5 fermions (4 up, 1 down) with Coulomb and linear forces in 3D

In the 3D continuum (ħ = 1), 5 fermions (4 up, 1 down) have H = Σ pᵢ²/2 + Σ (−1/rᵢⱼ + rᵢⱼ/10), with 10 pairs. Bound the lowest energy E at zero total momentum.

Final and intermediate bounds are rounded outwards (lower ones down, upper ones up), with their coefficients rounded in the safe direction. Gaps come from the printed numbers.

1. Hall and Post's identity. At zero total momentum Σ pᵢ² = Σ (pᵢ − pⱼ)²/5, so H is 2/5 of a sum over pairs of h = −∇² − 5/(2r) + r/4. Total spin at least 3/2 makes at least 3·5·3/8 + 15/8 = 15/2 of the 10 pairs triplets on average, and those are odd in r. Odd levels lie higher, so that least number is the worst case.

2. A Coulomb envelope. Positive powers of r are convex in 1/r, so they lie above their tangents, and −∇² − g/r ≥ −g²/(2ℓ + 2)² at angular momentum ℓ.
Touching at r = 0.8, h ≥ −∇² + 0.4 − 2.66/r ≥ 0.4 − 2.66²/4 = −1.3689 for even pairs.
Touching at r = 2.2, h ≥ −∇² + 1.1 − 3.71/r ≥ 1.1 − 3.71²/16 ≥ 0.2397 for odd pairs.
So E ≥ (−1.3689) + 3·0.2397 ≥ −0.650.

3. Local energies. If φu > 0 and Q = r(h − ε)(φu)/φ ≥ 0, then h ≥ ε at that angular momentum, by Barta's inequality. The polynomial u is the series solution of Q = 0, cut off and rounded down.
Even pairs are lowest at ℓ = 0.
ε = −1.303, φ = exp(−1.6r): Q = −ru″ − (2 − 3.2r)u′ + (0.7 − 1.257r + 0.25r²)u.
Then u = 1 + 0.35r gives Q ≥ 0.108r − 0.190r² + 0.0875r³ ≥ 0, as 0.190² ≤ 4·0.108·0.0875.
ε = −1.284, φ = exp(−1.8r): Q = −ru″ − (2 − 3.6r)u′ + (1.1 − 1.956r + 0.25r²)u.
Then u = 1 + 0.55r + 0.1048r² gives Q ≥ 0.0002r + 0.04404r² − 0.067489r³ + 0.0262r⁴ ≥ 0, as 0.067489² ≤ 4·0.04404·0.0262.
Odd pairs are lowest at ℓ = 1.
ε = 0.29, φ = r·exp(−1.2r): Q = −ru″ − (4 − 2.4r)u′ + (2.3 − 1.73r + 0.25r²)u.
Then u = 1 + 0.575r gives Q ≥ 0.9725r − 0.7448r² + 0.1437r³ ≥ 0, as 0.7448² ≤ 4·0.9725·0.1437.
ε = 0.32, φ = r·exp(−1.4r): Q = −ru″ − (4 − 2.8r)u′ + (3.1 − 2.28r + 0.25r²)u.
Then u = 1 + 0.775r + 0.229r² gives Q ≥ 0.0025r + 0.4753r² − 0.3284r³ + 0.05725r⁴ ≥ 0, as 0.3284² ≤ 4·0.4753·0.05725.
ε = 0.338, φ = r·exp(−1.5r): Q = −ru″ − (4 − 3r)u′ + (3.5 − 2.588r + 0.25r²)u.
Then u = 1 + 0.875r + 0.3099r² + 0.05164r³ gives Q ≥ 0.0005r + 0.00003r² + 0.062228r³ − 0.056170r⁴ + 0.01291r⁵ ≥ 0, as 0.056170² ≤ 4·0.062228·0.01291.
The first polynomials give E ≥ (−1.303) + 3·0.29 = −0.433, and the last E ≥ (−1.284) + 3·0.338 = −0.27.

4. A trial state. Fill the unit oscillator's orbitals, labelled by Cartesian quanta: (0,0,0) (1,0,0) (0,1,0) (0,0,1) for spin up; (0,0,0) for spin down. The pair distribution follows from the form factors ⟨a|e^(ik·r)|b⟩, quoted without e^(−x/2), where x = k²/2. Each mode contributes the Laguerre polynomial Lₙ(y) on the diagonal, and the squared modulus (m!/n!)y^(n−m)[Lₘ^(n−m)(y)]² between m < n quanta, with y half the square of that component of k. The squared form factors between different orbitals average to x/3 for (0,0,0)(1,0,0), (0,0,0)(0,1,0), (0,0,0)(0,0,1); x²/15 for (1,0,0)(0,1,0), (1,0,0)(0,0,1), (0,1,0)(0,0,1).
Averaged over directions, the square of the diagonal form factors' sum is 25 − 10x + x².
Exchange removes the sum of all squared moduli, 4 + x² (spin up) and 1 (spin down).
Halving the rest, Σ⟨e^(ik·rᵢⱼ)⟩ = (10 − 5x)e^(−x). By Fourier transformation, xʲe^(−x) adds to ⟨rˢ⟩ the Gaussian's value times (−s/2)(1 − s/2)…(j − 1 − s/2).
In Σ⟨1/rᵢⱼ⟩ the powers of x count as 1, 1/2 times √(2/π), which gives (10 − 5/2)·√(2/π) ≥ 5.9841.
In Σ⟨rᵢⱼ⟩ the powers of x count as 1, −1/2 times 2√(2/π), which gives (10 + 5/2)·2√(2/π) ≤ 19.948.
No particle can lose a quantum, so the centre of mass is in its ground state, and the relative motion has the oscillator energy 3 + 6 = 9, half of it kinetic.

5. The upper bound. Stretching that state by t gives ⟨H⟩ ≤ 9/(2t²) − 5.9841/t + 1.9948t. At t = 1.08, E ≤ 0.472.

Result: −0.27 ≤ E ≤ 0.472. Relative to the trial state's kinetic energy, (9/2)/1.08² ≈ 3.86, the gaps are 29.1% (Coulomb envelope), 23.4% (first polynomial) and 19.2% (last polynomial). The pair's numerical solution, which guided each ε, would give −0.209 (uncertified).

Second case. 5 fermions (4 up, 1 down) have H = Σ pᵢ²/2 + Σ (−1/rᵢⱼ + rᵢⱼ/4), with 10 pairs.

1. Hall and Post's identity. At zero total momentum Σ pᵢ² = Σ (pᵢ − pⱼ)²/5, so H is 2/5 of a sum over pairs of h = −∇² − 5/(2r) + 5r/8. Total spin at least 3/2 makes at least 3·5·3/8 + 15/8 = 15/2 of the 10 pairs triplets on average, and those are odd in r.

2. A Coulomb envelope.
Touching at r = 0.7, h ≥ −∇² + 0.875 − 2.80625/r ≥ 0.875 − 2.80625²/4 ≥ −1.0938 for even pairs.
Touching at r = 1.8, h ≥ −∇² + 2.25 − 4.525/r ≥ 2.25 − 4.525²/16 ≥ 0.9702 for odd pairs.
So E ≥ (−1.0938) + 3·0.9702 ≥ 1.816.

3. Local energies.
Even pairs are lowest at ℓ = 0.
ε = −0.95, φ = exp(−1.8r): Q = −ru″ − (2 − 3.6r)u′ + (1.1 − 2.29r + 0.625r²)u.
Then u = 1 + 0.55r gives Q ≥ 0.295r − 0.635r² + 0.343r³ ≥ 0, as 0.635² ≤ 4·0.295·0.343.
ε = −0.913, φ = exp(−2.1r): Q = −ru″ − (2 − 4.2r)u′ + (1.7 − 3.497r + 0.625r²)u.
Then u = 1 + 0.85r + 0.253r² gives Q ≥ 0.2078r² − 0.3535r³ + 0.1581r⁴ ≥ 0, as 0.3535² ≤ 4·0.2078·0.1581.
ε = −0.900, φ = exp(−2.3r): Q = −ru″ − (2 − 4.6r)u′ + (2.1 − 4.39r + 0.625r²)u.
Then u = 1 + 1.05r + 0.4408r² + 0.08304r³ gives Q ≥ 0.0002r + 0.00006r² + 0.041474r³ − 0.089046r⁴ + 0.0519r⁵ ≥ 0, as 0.089046² ≤ 4·0.041474·0.0519.
Odd pairs are lowest at ℓ = 1.
ε = 1.06, φ = r·exp(−1.4r): Q = −ru″ − (4 − 2.8r)u′ + (3.1 − 3.02r + 0.625r²)u.
Then u = 1 + 0.77r gives Q ≥ 0.02 + 1.52r − 1.71r² + 0.481r³ ≥ 0, as 1.71² ≤ 4·1.52·0.481.
ε = 1.12, φ = r·exp(−1.7r): Q = −ru″ − (4 − 3.4r)u′ + (4.3 − 4.01r + 0.625r²)u.
Then u = 1 + 1.07r + 0.422r² gives Q ≥ 0.02 + 0.009r + 1.018r² − 1.024r³ + 0.2637r⁴ ≥ 0, as 1.024² ≤ 4·1.018·0.2637.
ε = 1.15, φ = r·exp(−2r): Q = −ru″ − (4 − 4r)u′ + (5.5 − 5.15r + 0.625r²)u.
Then u = 1 + 1.37r + 0.786r² + 0.232r³ gives Q ≥ 0.02 + 0.005r + 0.0045r² + 0.8683r³ − 0.7036r⁴ + 0.145r⁵ ≥ 0, as 0.7036² ≤ 4·0.8683·0.145.
The first polynomials give E ≥ (−0.95) + 3·1.06 = 2.23, and the last E ≥ (−0.900) + 3·1.15 = 2.55.

4. A trial state. As in the last case.

5. The upper bound. Stretching that state by t gives ⟨H⟩ ≤ 9/(2t²) − 5.9841/t + 4.987t. At t = 0.9, E ≤ 3.395.

Result: 2.55 ≤ E ≤ 3.395. Relative to the trial state's kinetic energy, (9/2)/0.9² ≈ 5.56, the gaps are 28.4% (Coulomb envelope), 21.0% (first polynomial) and 15.2% (last polynomial). The pair's numerical solution would give 2.712 (uncertified).